Magnetization steps of spins 3/2 on a centred cube

All 9 sites have spin s = 3/2. H = Σ J Sᵢ·Sⱼ over 20 bonds:
J = 2 on 1–9, 2–9, 3–9, 4–9, 5–9, 6–9, 7–9, 8–9
J = 1 on 1–2, 1–4, 1–6, 2–3, 2–7, 3–4, 3–8, 4–5, 5–6, 5–8, 6–7, 7–8
Bound the lowest energy E(S) of each total spin. With M the total Sᶻ, which M are provably the ground state's in H − hM?

Bounds on E(S) are rounded outwards (lower ones down, upper ones up). Gaps, steps and percentages come from the printed numbers.

The polarized state has E(27/2) = 12×2.25 + 8×4.5 = 63. A magnon Σ uᵢS⁻ᵢ lowers this by ε if εuᵢ = Σⱼ J sⱼ(uᵢ − uⱼ). Here Σⱼ J sⱼ is 7.5 on {1…8} and 24 on {9}, which leads to ε(ε − 6)³(ε − 9)³(ε − 12)(ε − 27) = 0. The largest ε is 27. With each spin split into 2s spins 1/2, magnons are bosons whose hard cores and SᶻSᶻ repulsion (J > 0) only raise the energy, so E(27/2 − k) ≥ 63 − 27k, and ε is the saturation field. A mode with this ε has u = 1 on {1…8} and −8 on {9}.

For S = 21/2, split H − 22.2M into solvable pieces and their symmetry images, whose minima add up to a lower bound. S(A) sums the spins on the sites A, and a ⊗ b → c gives the sizes of two spins and of their sum. M′ is a piece's own M:
  0.5 S₉·S(1,3,5,7) − 2.7M′ is least at 3/2 ⊗ 6 → 9/2: 0.5×(−10.5) − 2.7×(9/2) = −17.4; likewise S₉·S(2,4,6,8)
  0.3 S₉·S(1,2,3,5,7) − 2.1M′ is least at 3/2 ⊗ 15/2 → 6: 0.3×(−12.75) − 2.1×6 = −16.425 [8 images]
  0.5 S(1,3)·S(2,4) − 3M′ is least at 3 ⊗ 3 → 5: 0.5×3 − 3×5 = −13.5 [6 images]
Bonds in several pieces get their full J: 2×0.5 = 1 on 1–2; 0.5 + 5×0.3 = 2 on 1–9 (and bonds equivalent by symmetry). The pieces' fields total 3×3 + 2.7 + 5×2.1 = 22.2 on 1…8; 2×2.7 + 8×2.1 = 22.2 on 9. The sum is −2×17.4 − 8×16.425 − 6×13.5 = −247.2, so at M = S, E(S) ≥ −247.2 + 22.2S.

A moment bound minimizes ⟨H⟩ requiring only ⟨O†O⟩ ≥ 0 for spin polynomials O of a given degree (at degree 3, scalars and vectors on connected sites), and that S² acts as S(S+1) in the moments used. From degree 2 it also uses two facts about a sector's lowest state: ⟨[H, Sᵢ·Sⱼ×Sₖ]⟩ = 0, and ⟨[O, [H, O]]⟩ ≥ 0 for O = Σ c Sᵢ·Sⱼ. At S = 21/2 the sizes are 4 (<0.1 s), 38 (<0.1 s) and 226 (0.5 s) moments. Certified bounds on E(S), with the pieces retuned for each S:
S | multiplets | magnons ≥ | pieces ≥ | degree 1 ≥ | degree 2 ≥ | degree 3 ≥ | trial ≤
25/2 | 8 | 36.00 | 34.57 | −19.26 | 35.99 | 35.99 | 36.00
23/2 | 36 | 9.00 | 8.79 | −26.21 | 10.99 | 10.99 | 11.01
21/2 | 120 | −18.00 | −14.08 | −32.42 | −12.01 | −12.01 | −11.99
19/2 | 321 | −45.00 | −24.43 | −37.87 | −18.13 | −18.01 | −17.99
17/2 | 720 | −72.00 | −31.61 | −42.57 | −23.49 | −23.31 | −23.30
15/2 | 1392 | −99.00 | −38.04 | −46.52 | −28.10 | −27.89 | −27.87
13/2 | 2352 | −126.00 | −44.00 | −49.72 | −31.95 | −31.74 | −31.72
11/2 | 3501 | −153.00 | −46.67 | −52.17 | −35.04 | −34.85 | −34.83
9/2 | 4600 | −180.00 | −49.00 | −53.86 | −37.37 | −37.21 | −37.18
7/2 | 5300 | −207.00 | −51.00 | −54.80 | −38.95 | −38.81 | −38.79
5/2 | 5256 | −234.00 | −52.34 | −54.98 | −39.76 | −39.65 | −39.63
3/2 | 4269 | −261.00 | −53.00 | −54.38 | −39.81 | −39.73 | −39.71
1/2 | 2400 | −288.00 | −53.00 | −52.91 | −39.10 | −39.10 | −39.02
At S = 1/2 the degree 3 minimization didn't converge, so the previous column's bound is repeated.

Relative to the spectrum's width, about 63 + 39.71 = 102.71, the worst gaps to the trial energies are 242% for magnons (at S = 1/2), 14% for pieces (at S = 1/2), 54% for degree 1 (at S = 25/2), 0.22% for degree 2 (at S = 13/2) and 0.078% for degree 3 (at S = 1/2).

M = S is lowest wherever its trial energy − hS is below the lower bound − hS′ of every other spin S′. That proves these steps below saturation:
  M = 3/2 between h = 0 and −39.65 + 39.71 = 0.06
  M = 5/2 between h = −39.63 + 39.73 = 0.1 and −38.81 + 39.63 = 0.82
  M = 7/2 between h = −38.79 + 39.65 = 0.86 and −37.21 + 38.79 = 1.58
  M = 9/2 between h = −37.18 + 38.81 = 1.63 and −34.85 + 37.18 = 2.33
  M = 11/2 between h = −34.83 + 37.21 = 2.38 and −31.74 + 34.83 = 3.09
  M = 13/2 between h = −31.72 + 34.85 = 3.13 and −27.89 + 31.72 = 3.83
  M = 15/2 between h = −27.87 + 31.74 = 3.87 and −23.31 + 27.87 = 4.56
  M = 17/2 between h = −23.3 + 27.89 = 4.59 and −18.01 + 23.3 = 5.29
  M = 19/2 between h = −17.99 + 23.31 = 5.32 and −12.01 + 17.99 = 5.98
  M = 21/2 between h = −11.99 + 18.01 = 6.02 and 10.99 + 11.99 = 22.98
  M = 23/2 between h = 11.01 + 12.01 = 23.02 and 36 − 11.01 = 24.99
  M = 25/2 between h = 36 − 10.99 = 25.01 and 63 − 36 = 27
The widest of these, at 7/9 of the full M, spans 63% of the saturation field. With the upper and lower bounds swapped, the same test shows that S = 1/2 is never lowest at any h ≥ 0.